Exactly solvable pieces for the spin-1/2 Heisenberg model on a bond-depleted honeycomb lattice, J = (1, 3/4, 1, 1/3)

Spins 1/2 sit on an infinite honeycomb lattice with 1/5 of its bonds removed. Its 2D cell has ten sites (A1 to A4, B1 to B4, C1, C2), and B4(0,−1) is B4 shifted by (0,−1) cells. Each cell's twelve bonds form four symmetry classes:
class 1, J₁ = 1: B1–B4, B2–B3 (making dimers)
class 2, J₂ = 3/4: A1–B1, A2–B2, A3–B4(0,−1), A4–B3(1,−1) (making dimers)
class 3, J₃ = 1: A1–C2, A2–C1, A3–C1, A4–C2 (making three-site paths)
class 4, J₄ = 1/3: A1–A2, A3–A4 (making dimers)
H = Σ J Sᵢ·Sⱼ counts each bond once, with ħ = 1. Bound the ground-state energy per site, e.

Decimal bounds are rounded outwards (lower ones down, upper ones up). Gaps and percentages come from the printed numbers.

Let cₖ be the mean of ⟨S·S⟩ over class k. The classes have 1/5, 2/5, 2/5 and 1/5 bonds per site, so e = (1/5)c₁ + (3/10)c₂ + (2/5)c₃ + (1/15)c₄. An operator inequality on a small piece, averaged over its symmetry copies, constrains c₁, c₂, c₃ and c₄ in any state. Minimizing e under such constraints gives a lower bound. A piece's sites are numbered as listed, and a sum of spins shares its letter with its quantum number.

Single bonds allow −3/4 ≤ c₁, c₂, c₃, c₄ ≤ 1/4, so e ≥ −29/40, with the optimum c = (−3/4, −3/4, −3/4, −3/4).

Stars.
(a) On the two-arm star {A1, B1, C2}, K = S₂+S₃ and T = S₁+K give S₁·K = (1/2)T(T+1) − (1/2)K(K+1) − 3/8, with minimum −1 at (K, T) = (1, 1/2) (next 0 at (0, 1/2), then 1/2 at (1, 3/2)). Its bonds 1–2 (class 2) and 1–3 (class 3) give c₂ + c₃ ≥ −1, which the last optimum's −3/2 violates.
(b) The two-arm star {B1, A1, B4} has the levels of (a). Its bonds 1–3 (class 1) and 1–2 (class 2) give c₁ + c₂ ≥ −1, which the last optimum's −3/2 violates.
(c) The two-arm star {C1, A2, A3} has the levels of (a). Its two bonds of class 3 give 2c₃ ≥ −1, which the last optimum's −3/2 violates.
(d) On the three-arm star {A1, A2, B1, C2}, K = S₂+S₃+S₄ and T = S₁+K give S₁·K = (1/2)T(T+1) − (1/2)K(K+1) − 3/8, with minimum −5/4 at (K, T) = (3/2, 1) (next −3/4 at (1/2, 0), then 1/4 at (1/2, 1)). Its bonds 1–3 (class 2), 1–4 (class 3) and 1–2 (class 4) give c₂ + c₃ + c₄ ≥ −5/4, which the last optimum's −9/4 violates.
By (a), (b), (c) and (d), e = (1/30)(c₂ + c₃) + (1/5)(c₁ + c₂) + (3/20)(2c₃) + (1/15)(c₂ + c₃ + c₄) ≥ −1/30 − 1/5 − 3/20 − 1/12 = −7/15, now at c = (−1/2, −1/2, −1/2, −1/4).

Trial states give upper bounds.
Put A2, A3, B1, B3 and C2 down and A1, A4, B2, B4 and C1 up in every cell. Then 2 of 2, 4 of 4, 4 of 4 and 2 of 2 bonds are antiparallel, so c = (−1/4, −1/4, −1/4, −1/4) and e ≤ −29/120 < −0.2416.
On each antiparallel bond of class 1, 2 or 3, with i up and j down, now apply exp(−2iθ SˣᵢSʸⱼ), and write s = sin θ, u = cos θ. These gates commute, and a partner of spin S shortens a site's mean spin by u^(2S). Summing 2S over a site's partners gives m = 2. With g = uᵐ⁻¹, a gated bond's ⟨S·S⟩ is multiplied by gᵢgⱼ + s(gᵢ + gⱼ), and any other's by u^(2S) for each partner that its ends don't share:
  c₁ = −(1/4)u² − (1/2)su
  c₂ = −(1/4)u² − (1/2)su
  c₃ = −(1/4)u² − (1/2)su
  c₄ = −(1/4)u⁴
At s = 0.51, c ≈ (−0.40432, −0.40432, −0.40432, −0.13686) and e ≤ −0.3730.
Or isolate the two-arm stars {C2, A1, A4} and {C1, A2, A3} and the bonds {B1, B4} and {B2, B3}, repeated in every cell. Rotation-averaged ground states make all other bonds vanish. On {C2, A1, A4}, the levels are those of (a). So e ≤ (−2 × 1 − 2 × 3/4)/10 = −7/20 = −0.35.

Each row keeps the pieces above it, except in the last column. Gaps run from the exact fractions above to the −0.3730 of the gated state, relative to its magnitude.
pieces added | inequalities kept for these pieces (the strongest for each left side) | e ≥ | gap | e ≥ from these and single bonds
single bonds | 8 | −0.7250 | 94% | −0.7250
stars | 6 | −0.4667 | 25% | −0.4667
Of the inequalities kept in all rows together, two aren't printed above, as no bound in the table needs them.

So −0.4667 ≤ e ≤ −0.3730. The gated state leaves slack 0.1914 in (a), 0.1914 in (b), 0.1914 in (c) and 0.3045 in (d). Multiplied by 1/30, 1/5, 3/20 and 1/15, that is 6.8%, 40.9%, 30.6% and 21.7% of the gap of 0.0937. With e ≤ −0.3730, the inequalities above force c₁ ≤ −0.031; c₂ ≤ 0.090; −0.500 ≤ c₃ ≤ −0.194.

Varying J₃ alone also uses:
  c₂ + c₄ ≥ −1, from equal weights on the two-arm star {A1, A2, B1}
The bound is then a broken line:
J₃ | optimal c | e ≥
0 to 1/4 | (−1/4, −3/4, −1/4, −1/4) | −7/24 − (1/10)J₃
1/4 to 2 | (−1/2, −1/2, −1/2, −1/4) | −4/15 − (1/5)J₃